# A lower bound from local energies: 3 electrons in 4 orbitals of HBe···H···SiH₃ with H1 1.98 Å from Be and 1.50 Å from Si

The reacting complex HBe···H···SiH₃, with H1 1.98 Å from Be and 1.50 Å from Si, in a straight line. We keep 3 electrons in 4 atom-centred combinations of ROHF/6-31G* orbitals of the doublet, and freeze the other 20. They are 1 = s(H1), 2 = sp(Si→H1), 3 = sp(Be), 4 = p(Be). Only the Coulomb integrals (pp|qq) and the larger exchange integrals (pq|pq) are kept, and the mean field of the others is included in h. Off-diagonal elements of h that are smaller than 20 millihartree are dropped.

H = Σ h_pq E_pq + ½ Σ (pq|rs) (E_pq E_rs − δ_qr E_ps), where E_pq = a†_p↑ a_q↑ + a†_p↓ a_q↓. It is defined by these rounded integrals, in units of 10 millihartree, with h_pq = h_qp and (pq|rs) = (qp|rs) = (rs|pq). Any others are zero.
h11 = −124, h22 = −84, h33 = −81, h44 = −60, h12 = −29, h13 = −15
(11|11) = 85, (11|22) = 40, (11|33) = 32, (11|44) = 23, (22|22) = 46, (22|33) = 20, (22|44) = 16, (33|33) = 43, (33|44) = 35, (44|44) = 37
(34|34) = 5

Proved bounds are rounded outwards, and the gaps between them come from the printed numbers. Means, estimates and other approximate numbers below are rounded one at a time, so a list of them can miss its exact total in the last digit, and one that shows as zero may just be small. The bounds and gains that are used to compare choices come from unrounded coefficients, so a proof with rounded ones can differ from them. Choices that are combined are tuned again together, so their gains do not simply add.

The aim is to bound the lowest energy E with two up and one down electron from below, using only a guess at the sizes of the ground state's amplitudes.

## A trial state

For an upper bound use a Gutzwiller state ψ. Start from the determinant with these molecular orbitals, given as unnormalized combinations of orbitals 1 to 4:
two electrons in (10, 8, 5, 0)
one up electron in (−1, −5, 10, 0)
Expand it in occupations of the original orbitals, and multiply each term by g_p for every doubly occupied p, with g = (0.8, 0.8, 0.6, 1).
Let z1 be the number of electrons in orbital 1 minus one, m1 its up electrons minus its down electrons, and so on. Summing exactly over the determinants of ψ gives, after rounding,
⟨z⟩ ≈ (0.08, −0.08, 0.00, −1.00)
⟨z²⟩ ≈ (0.40, 0.39, 0.11, 1.00)
The off-diagonal elements of h contribute −63.27 to its energy and the rest of H −185.76, both rounded up, so E ≤ −249.03.

## One square for each pair of determinants

Choose any positive number u_I for each determinant I. If H connects I and J by the element t, take the vector v = u_J |I⟩ ± u_I |J⟩, with the sign of t. The nonnegative operator |t| v v†/(u_I u_J) has that same element, and has |t| u_J/u_I and |t| u_I/u_J on its diagonal. Subtracting one of these for every such pair leaves a diagonal operator, with the values
e_I = H_II − Σ_J |H_IJ| u_J/u_I, summed over J ≠ I.
So E is at least the lowest of these local energies, which is Barta's inequality. The off-diagonal elements of H are the h_pq, for an electron that moves between p and q, and the exchange integrals (pq|pq), for two opposite spins that change places or a pair that moves. Measure the local energies from −197, the lowest H_II, and write a determinant by what each orbital holds.

Taking every u = 1 gives Gershgorin's bound.

The lowest local energies are those of these determinants, and of any with the same sum:
|↓↑↑0⟩: 0 − 2·29 − 2·15 = −88
|↑↓0↑⟩: 8 − 2·29 − 15 = −65
|200↑⟩: 20 − 2·29 − 2·15 = −68
So E ≥ −197 − 88 = −285. The mean local energy, weighted by u², is about −23.04.
That mean is the energy of u itself when the signs are ignored, so no choice of u can give a bound above it.

## Improving the guess

Raising u for a determinant raises its own local energy and lowers its neighbours'. So u should grow where the local energy is lowest. Take u to be a product of factors g^f, like a Jastrow factor, where each f is a simple function of the occupations. These are the families to try:
- each orbital's charge: z1, z2, z3, z4
- Gutzwiller factors: z1², z2², z3², z4²
- each orbital's spin: m1, m2, m3, m4
- spins across the strong hops: m1 m2, m1 m3
- charges across the strong hops: z1 z2, z1 z3
- both ends of a strong hop charged: z1² z2², z1² z3²
- other pairs of charges: z1 z4, z2 z3, z2 z4, z3 z4
- other coupled spins: m3 m4
A family is promising if it accounts for much of the variation in the local energy. So each round shows the share of its variance, weighted by u², that a least-squares fit gains from the family. But the bound depends only on the lowest local energies, so a family helps only if it tells those determinants from their neighbours. The last column is the lowest local energy with that family added, when all the g are tuned to make it highest (computed, not proved). We take the best by that column, for up to four rounds. After each choice we tune the g with a preference for values near 1, round them, and then adjust them in steps of 0.01 to raise the bound. That preference, as well as the rounding, can leave the bound below the value in the table.

## Round 1

| family | share of the variance | lowest local energy |
| --- | --- | --- |
| each orbital's charge | 53% | −88.0 |
| Gutzwiller factors | 21% | −78.6 |
| each orbital's spin | 3% | −75.3 |
| spins across the strong hops | 27% | −73.4 |
| charges across the strong hops | 40% | −79.1 |
| both ends of a strong hop charged | 8% | −79.1 |
| other pairs of charges | 57% | −88.0 |
| other coupled spins | 0% | −88.0 |

Take spins across the strong hops. Tuning, rounding and adjusting the g gives
u = 1.03^(m1 m2) · 0.81^(m1 m3)

The lowest local energies are those of these determinants, and of any with the same sum, where the ratios are shown rounded:
|↑↓↑0⟩: 0 − 58·1.2716 ≈ −73.75
|↓↑↑0⟩: 0 − 88·0.8343 ≈ −73.42
|200↑⟩: 20 − 58·0.9709 − 30·1.2346 ≈ −73.35
So E ≥ −197 − 73.76 = −270.76. The mean local energy, weighted by u², is about −23.84.

## Round 2

| family | share of the variance | lowest local energy |
| --- | --- | --- |
| each orbital's charge | 48% | −64.0 |
| Gutzwiller factors | 10% | −65.9 |
| each orbital's spin | 3% | −71.8 |
| charges across the strong hops | 47% | −58.3 |
| both ends of a strong hop charged | 3% | −58.4 |
| other pairs of charges | 53% | −58.2 |
| other coupled spins | 0% | −73.4 |

Take other pairs of charges. Tuning, rounding and adjusting the g gives
u = 0.81^(m1 m2) · 0.81^(m1 m3) · 0.94^(z1 z4) · 1.47^(z2 z3) · 1.04^(z2 z4) · 1.04^(z3 z4)

The lowest local energies are those of these determinants, and of any with the same sum, where the ratios are shown rounded:
|↑↓↑0⟩: 0 − 29·1.1064 − 29·0.9038 ≈ −58.30
|20↑0⟩: 17 − 29·1.3776 − 29·0.9038 − 15·0.6149 ≈ −58.38
|02↑0⟩: 34 − 29·1.6863 − 29·1.1064 − 15·0.7526 ≈ −58.28
So E ≥ −197 − 58.39 = −255.39. The mean local energy, weighted by u², is about −29.25.

## Round 3

| family | share of the variance | lowest local energy |
| --- | --- | --- |
| each orbital's charge | 21% | −57.3 |
| Gutzwiller factors | 13% | −54.0 |
| each orbital's spin | 1% | −55.8 |
| charges across the strong hops | 16% | −52.6 |
| both ends of a strong hop charged | 0% | −53.5 |
| other coupled spins | 1% | −58.2 |

Take charges across the strong hops. Tuning, rounding and adjusting the g gives
u = 0.44^(m1 m2) · 0.9^(m1 m3) · 1.53^(z1 z4) · 1.43^(z2 z3) · 1.72^(z2 z4) · 1.38^(z3 z4) · 0.54^(z1 z2) · 1.17^(z1 z3)

The lowest local energies are those of these determinants, and of any with the same sum, where the ratios are shown rounded:
|↓↑↑0⟩: 0 − 29·0.8244 − 29·0.6523 − 15·0.3753 − 15·0.3053 ≈ −53.03
|20↑0⟩: 17 − 29·1.2130 − 29·0.9825 − 15·0.4187 ≈ −52.95
|200↑⟩: 20 − 58·1.00413 − 30·0.49091 ≈ −52.97
So E ≥ −197 − 53.04 = −250.04. The mean local energy, weighted by u², is about −45.87.

## Round 4

| family | share of the variance | lowest local energy |
| --- | --- | --- |
| each orbital's charge | 19% | −52.2 |
| Gutzwiller factors | 19% | −52.2 |
| each orbital's spin | 4% | −52.2 |
| both ends of a strong hop charged | 4% | −52.6 |
| other coupled spins | 4% | −52.6 |

Take each orbital's charge. Tuning, rounding and adjusting the g gives
u = 0.42^(m1 m2) · 0.91^(m1 m3) · 1.16^(z1 z4) · 1.4^(z2 z3) · 1.15^(z2 z4) · 1.22^(z3 z4) · 0.52^(z1 z2) · 1.24^(z1 z3) · 1.2^(z1) · 1.06^(z2) · 1.28^(z3) · 0.62^(z4)

The lowest local energies are those of these determinants, and of any with the same sum, where the ratios are shown rounded:
|20↑0⟩: 17 − 29·1.212 − 29·1.004 − 15·0.377 ≈ −52.92
|↑020⟩: 18 − 15·2.6546 − 29·1.0060 − 5·0.3477 ≈ −52.73
|0↑20⟩: 34 − 15·3.1989 − 29·0.9941 − 15·0.5643 − 5·0.2681 ≈ −52.62
So E ≥ −197 − 52.92 = −249.92. The mean local energy, weighted by u², is about −49.51.

## Where the slack is

The bound is about 0.89 below the upper bound. In ψ the squares account for 0.12 of that, and local energies above the lowest for 0.76. Rounding accounts for the remaining 0.01. A perfect u would give about −249.13 (computed, not proved), which is the lowest energy if every off-diagonal element of H is made negative. That is E itself, to these digits, so the fermions' signs cost nothing here.

## Result

So −249.92 ≤ E ≤ −249.03 is proved for this Hamiltonian. The window is 0.89 wide (about 8.9 millihartree). Diagonalizing in floating point gives E ≈ −249.13, which isn't part of the proof.

# The same method for 6 electrons in 6 orbitals of the molecule CCCC1=NC1 with its C6–H15 bond stretched to 1.85 Å

The molecule C₅H₉N (SMILES CCCC1=NC1, with its heavy atoms numbered from the left), with its C6–H15 bond stretched from 1.08 to 1.85 Å. Bond lengths in Å: C4–N 1.25; C4–C6 1.46. We keep 6 electrons in 6 atom-centred combinations of RHF/6-31G orbitals, and freeze the other 40. They are 1 = sp(C4→C6), 2 = sp(C6→C4), 3 = p(C4), 4 = p(N), 5 = sp(C6→H15), 6 = s(H15). Only the Coulomb integrals (pp|qq) and the larger exchange integrals (pq|pq) are kept, and the mean field of the others is included in h. Off-diagonal elements of h that are smaller than 30 millihartree are dropped.

H = Σ h_pq E_pq + ½ Σ (pq|rs) (E_pq E_rs − δ_qr E_ps), where E_pq = a†_p↑ a_q↑ + a†_p↓ a_q↓. It is defined by these rounded integrals, in units of 5 millihartree, with h_pq = h_qp and (pq|rs) = (qp|rs) = (rs|pq). Any others are zero.
h11 = −474, h22 = −493, h33 = −429, h44 = −401, h55 = −467, h66 = −329, h12 = −83, h25 = −11, h34 = −34, h35 = 19, h45 = 14, h56 = −27
(11|11) = 160, (11|22) = 95, (11|33) = 124, (11|44) = 69, (11|55) = 70, (11|66) = 40, (22|22) = 154, (22|33) = 73, (22|44) = 63, (22|55) = 118, (22|66) = 53, (33|33) = 128, (33|44) = 71, (33|55) = 59, (33|66) = 36, (44|44) = 145, (44|55) = 59, (44|66) = 37, (55|55) = 137, (55|66) = 68, (66|66) = 132
(13|13) = 12, (25|25) = 11

The aim is to bound the lowest energy E with three up and three down electrons from below, using only a guess at the sizes of the ground state's amplitudes.

## A trial state

For an upper bound use a Gutzwiller state ψ. Start from the determinant with these molecular orbitals, given as unnormalized combinations of orbitals 1 to 6:
two electrons in each of (20, 18, 0, 0, 1, −1), (0, 0, 14, 20, −3, 3) and (0, 1, −1, 0, 12, 20)
Expand it in occupations of the original orbitals, and multiply each term by g_p for every doubly occupied p, with g = (0.7, 1, 0.75, 0.55, 0.95, 0.35).
Summing exactly over the determinants of ψ gives, after rounding,
⟨z⟩ ≈ (−0.06, 0.06, −0.15, 0.10, 0.02, 0.03)
⟨z²⟩ ≈ (0.41, 0.42, 0.33, 0.31, 0.28, 0.25)
The off-diagonal elements of h contribute −280.48 to its energy and the rest of H −1507.95, both rounded up, so E ≤ −1788.43.

## One square for each pair of determinants

The off-diagonal elements of H are the h_pq, for an electron that moves between p and q, and the exchange integrals (pq|pq), for two opposite spins that change places or a pair that moves. Measure the local energies from −1581, the lowest H_II, and write a determinant by what each orbital holds.

Taking every u = 1 gives Gershgorin's bound.

The lowest local energies are those of these determinants, and of any with the same sum:
|↑↓↑↓↓↑⟩: 0 − 2·83 − 2·34 − 2·27 − 2·19 = −326
|↑↓↑↓↑↓⟩: 11 − 2·83 − 2·34 − 2·27 − 3·11 − 2·14 = −338
|↑↓↓↑↑↓⟩: 23 − 2·83 − 2·34 − 2·27 − 2·19 − 3·11 − 12 = −348
So E ≥ −1581 − 348 = −1929. The mean local energy, weighted by u², is about −109.58.

## Improving the guess

Take u to be a product of factors g^f, like a Jastrow factor, where each f is a simple function of the occupations. These are the families to try:
- each orbital's charge: z1, z2, z3, z4, z5, z6
- Gutzwiller factors: z1², z2², z3², z4², z5², z6²
- spins across the strong hops: m1 m2, m3 m4, m5 m6
- charges across the strong hops: z1 z2, z3 z4, z5 z6
- both ends of a strong hop charged: z1² z2², z3² z4², z5² z6²
- other pairs of charges: z1 z3, z1 z4, z1 z5, z2 z3, z2 z4, z2 z5
- other coupled spins: m1 m3, m2 m5, m3 m5, m4 m5
The last column is the lowest local energy with that family added, when all the g are tuned to make it highest (computed, not proved).

## Round 1

| family | share of the variance | lowest local energy |
| --- | --- | --- |
| each orbital's charge | 4% | −348.0 |
| Gutzwiller factors | 26% | −298.2 |
| spins across the strong hops | 30% | −286.5 |
| charges across the strong hops | 24% | −311.2 |
| both ends of a strong hop charged | 9% | −305.7 |
| other pairs of charges | 31% | −335.4 |
| other coupled spins | 2% | −331.7 |

Take spins across the strong hops. Tuning, rounding and adjusting the g gives
u = 0.93^(m1 m2) · 0.75^(m3 m4) · 0.88^(m5 m6)

The lowest local energies are those of these determinants, and of any with the same sum, where the ratios are shown rounded:
|↑↓↓↑↑↓⟩: 23 − 166·0.930 − 68·0.750 − 54·0.880 − 38·0.660 − 22·0.818 − 11·0.670 − 12·0.487 ≈ −286.19
|200↑2↓⟩: 55 − 166·1.07527 − 84·1.00000 − 19·1.51515 − 25·1.13636 − 19·0.66000 − 11·0.88000 ≈ −286.91
|↑↓02↑↓⟩: 61 − 166·0.9300 − 68·1.3333 − 87·0.8800 − 22·0.8184 − 11·0.6698 ≈ −285.98
So E ≥ −1581 − 286.92 = −1867.92. The mean local energy, weighted by u², is about −124.22.

## Round 2

| family | share of the variance | lowest local energy |
| --- | --- | --- |
| each orbital's charge | 4% | −284.0 |
| Gutzwiller factors | 14% | −273.0 |
| charges across the strong hops | 32% | −264.9 |
| both ends of a strong hop charged | 5% | −273.2 |
| other pairs of charges | 27% | −263.1 |
| other coupled spins | 2% | −283.4 |

Take other pairs of charges. Tuning, rounding and adjusting the g gives
u = 0.86^(m1 m2) · 0.74^(m3 m4) · 0.86^(m5 m6) · 0.91^(z1 z3) · 1.02^(z1 z4) · 1.88^(z1 z5) · 0.97^(z2 z3) · 1.02^(z2 z4) · 1.83^(z2 z5)

The lowest local energies are those of these determinants, and of any with the same sum, where the ratios are shown rounded:
|↑↓↑↓↓↑⟩: 0 − 220·0.8600 − 68·0.7400 − 38·0.6364 ≈ −263.70
|02↑↓↓↑⟩: 56 − 166·1.1628 − 34·0.7888 − 27·0.8835 − 34·0.6942 − 27·0.8371 − 19·0.6969 − 19·0.5812 − 11·0.4574 ≈ −263.22
|↑↓02↑↓⟩: 61 − 68·1.35135 − 83·0.91670 − 87·0.86000 − 83·0.80680 − 11·0.54701 − 11·0.42499 − 11·0.38434 ≈ −263.68
So E ≥ −1581 − 263.71 = −1844.71. The mean local energy, weighted by u², is about −105.12.

## Round 3

| family | share of the variance | lowest local energy |
| --- | --- | --- |
| each orbital's charge | 2% | −255.8 |
| Gutzwiller factors | 6% | −246.3 |
| charges across the strong hops | 8% | −250.7 |
| both ends of a strong hop charged | 2% | −250.6 |
| other coupled spins | 1% | −247.2 |

Take Gutzwiller factors. Tuning, rounding and adjusting the g gives
u = 0.43^(m1 m2) · 0.69^(m3 m4) · 0.77^(m5 m6) · 1.44^(z1 z3) · 1.26^(z1 z4) · 1.26^(z1 z5) · 1.56^(z2 z3) · 1.3^(z2 z4) · 1.11^(z2 z5) · 1.42^(z1²) · 1.41^(z2²) · 1.13^(z3²) · 0.92^(z4²) · 0.76^(z5²) · 1.22^(z6²)

The lowest local energies are those of these determinants, and of any with the same sum, where the ratios are shown rounded:
|↑↓↑↓↓↑⟩: 0 − 166·0.86095 − 68·0.71732 − 54·0.71394 − 38·0.45628 ≈ −247.59
|↑2020↓⟩: 89 − 68·1.6729 − 83·0.9316 − 27·1.7818 − 11·3.7542 − 14·1.5859 − 11·1.4400 − 14·0.9403 − 11·0.4116 ≈ −247.22
|↑↓0220⟩: 120 − 68·1.3941 − 83·1.0262 − 54·1.4007 − 83·0.7223 − 38·1.1644 − 11·0.6648 ≈ −247.12
So E ≥ −1581 − 247.59 = −1828.59. The mean local energy, weighted by u², is about −159.09.

## Round 4

| family | share of the variance | lowest local energy |
| --- | --- | --- |
| each orbital's charge | 5% | −238.6 |
| charges across the strong hops | 26% | −234.6 |
| both ends of a strong hop charged | 2% | −233.8 |
| other coupled spins | 1% | −242.6 |

Take both ends of a strong hop charged. Tuning, rounding and adjusting the g gives
u = 0.43^(m1 m2) · 0.69^(m3 m4) · 0.71^(m5 m6) · 1.3^(z1 z3) · 1.25^(z1 z4) · 1.44^(z1 z5) · 1.51^(z2 z3) · 1.37^(z2 z4) · 1.3^(z2 z5) · 0.89^(z1²) · 0.91^(z2²) · 0.85^(z3²) · 0.75^(z4²) · 0.83^(z5²) · 0.59^(z6²) · 2.45^(z1² z2²) · 1.62^(z3² z4²) · 1.69^(z5² z6²)

The lowest local energies are those of these determinants, and of any with the same sum, where the ratios are shown rounded:
|02↑↑↓↓⟩: 56 − 166·1.172 − 19·1.853 − 14·1.543 − 19·1.119 − 14·1.047 − 11·0.364 ≈ −235.28
|02↑↓02⟩: 94 − 166·1.0581 − 54·1.5364 − 34·0.7552 − 34·0.6724 − 22·0.2887 − 19·0.3250 − 11·0.4823 − 14·0.3039 ≈ −235.23
|02↑0↓2⟩: 177 − 166·1.28453 − 19·2.48514 − 14·3.29067 − 34·1.06939 − 27·1.27001 − 19·1.50123 − 11·0.59857 ≈ −235.28
So E ≥ −1581 − 235.29 = −1816.29. The mean local energy, weighted by u², is about −193.13.

## Where the slack is

The bound is about 27.86 below the upper bound. In ψ the squares account for 11.72 of that, and local energies above the lowest for 16.14. A perfect u would make all the local energies equal, and give about −1795.63 (computed, not proved), which is the lowest energy if every off-diagonal element of H is made negative. The rest of the way to E is the price of ignoring the signs, which can't all be favourable around every loop of moves.

## Result

So −1816.29 ≤ E ≤ −1788.43 is proved for this Hamiltonian. The window is 27.86 wide (about 139 millihartree). Diagonalizing in floating point gives E ≈ −1790.39, which isn't part of the proof.